Four bosons on a ring with a barrier

Four bosons (ħ = m = 1) move in the continuum on a ring of circumference 10, with −5 ≤ x ≤ 5, in the potential v(x) = χ[−0.5, 0.5], where χ is 1 on its interval and 0 elsewhere. They have the Rydberg-dressed repulsion w(r) = 0.5/[1 + r⁶] along the chord r = (10/π)|sin(πΔx/10)|. E is the lowest level without flux. What does a flux Φ of half a quantum do?

Bounds, including those on one-particle levels, are rounded outwards (lower ones down, upper ones up). Gaps come from the printed numbers.

The lowest one-particle levels are:
Φ | orbital | free wavenumber | energy to first order in v | certified at least
0 | 1 | 0 | 0 + 0.100 | 0.038
0 | 2, 3 | ±(1/5)π | 0.197 + 0.100 ± 0.094 | 0.202, 0.348
0 | 4, 5 | ±(2/5)π | 0.790 + 0.100 ± 0.076 | 0.810, 0.979
½ | 1, 2 | ±(1/10)π | 0.049 + 0.100 ± 0.098 | 0.050, 0.154
Dropping w gives E ≥ 4 × 0.038 = 0.152.

A preliminary trial state gives E ≤ 0.73. Bazley's inequality w ≥ P[P(w + c)⁻¹P]⁻¹P − c holds for any projection P and shift c > 0. If P keeps the orbital products with energy under the cutoff 0.73 + 6c, all others stay at or above 0.73, and a finite matrix gives the bound. Projected singly, the pairs in the orbitals (1,1,1,1), even or odd under exchange, would trade means for harmonic means:
pair | number | ⟨w⟩ | 1/⟨1/(w + 0.05)⟩ − 0.05
(1,1) even | 6 | 0.139 | 0.030
First order is about 0.152 + 6 × 0.139 ≈ 0.986. The cutoff 1.03 keeps twelve states and gives 0.456. The best trial state's main configurations in the first eight orbitals have these uncertified weights.
orbitals | energy | in that matrix's lowest state | in the best trial state
(1,1,1,1) | 4 × 0.038 = 0.152 | 0.8633 | 0.6908
(1,1,1,3) | 3 × 0.038 + 0.348 = 0.462 | 0.0579 | 0.1645
(1,1,2,2) | 2 × 0.038 + 2 × 0.202 = 0.480 | 0.0684 | 0.0976
(1,3,3,3) | 0.038 + 3 × 0.348 = 1.082 | left out | 0.0079
(1,1,3,3) | 2 × 0.038 + 2 × 0.348 = 0.772 | 0.0093 | 0.0071
(1,2,3,4) | 0.038 + 0.202 + 0.348 + 0.810 = 1.398 | left out | 0.0063
(1,1,4,4) | 2 × 0.038 + 2 × 0.810 = 1.696 | left out | 0.0057
all others | – | 0.0011 | 0.0201

Rayleigh–Ritz gives upper bounds, and gaps are relative to w's effect, 0.572.
c | cutoff | states | lower | upper | gap | time
0.05 | 1.03 | 12 | 0.45 | 0.78 | 58% | 20 ms
0.2 | 1.93 | 37 | 0.642 | 0.737 | 17% | 30 ms
0.5 | 3.73 | 123 | 0.711 | 0.726 | 2.6% | 40 ms
1 | 6.73 | 373 | 0.7219 | 0.7240 | 0.37% | 80 ms
2 | 12.73 | 1226 | 0.72291 | 0.72391 | 0.17% | 0.66 s
So 0.72291 ≤ E ≤ 0.72391. The trial state has ⟨Σw⟩ ≈ 0.431 and largest natural occupations 3.633, 0.234, 0.101, 0.020.

The same method encloses the other state.
state | bound without w | main orbitals and weight | lower | upper | minus E
lowest level at Φ = ½ | 0.200 | (1,1,1,1), 54% | 0.8329 | 0.8340 | [0.10899, 0.11109]
The flux raises the ground state by between 0.10899 and 0.11109.

Other repulsions give:
w | ground state at Φ = 0 | at Φ = ½ | shift
0.05/[1 + r⁶] | [0.23273, 0.23277] | [0.29252, 0.29255] | [0.05975, 0.05982]
0.125/[1 + r⁶] | [0.33629, 0.33643] | [0.41011, 0.41040] | [0.07368, 0.07411]
0.25/[1 + r⁶] | [0.48277, 0.48372] | [0.57414, 0.57503] | [0.09042, 0.09226]
0.75/[1 + r⁶] | [0.9186, 0.9224] | [1.0365, 1.0405] | [0.1141, 0.1219]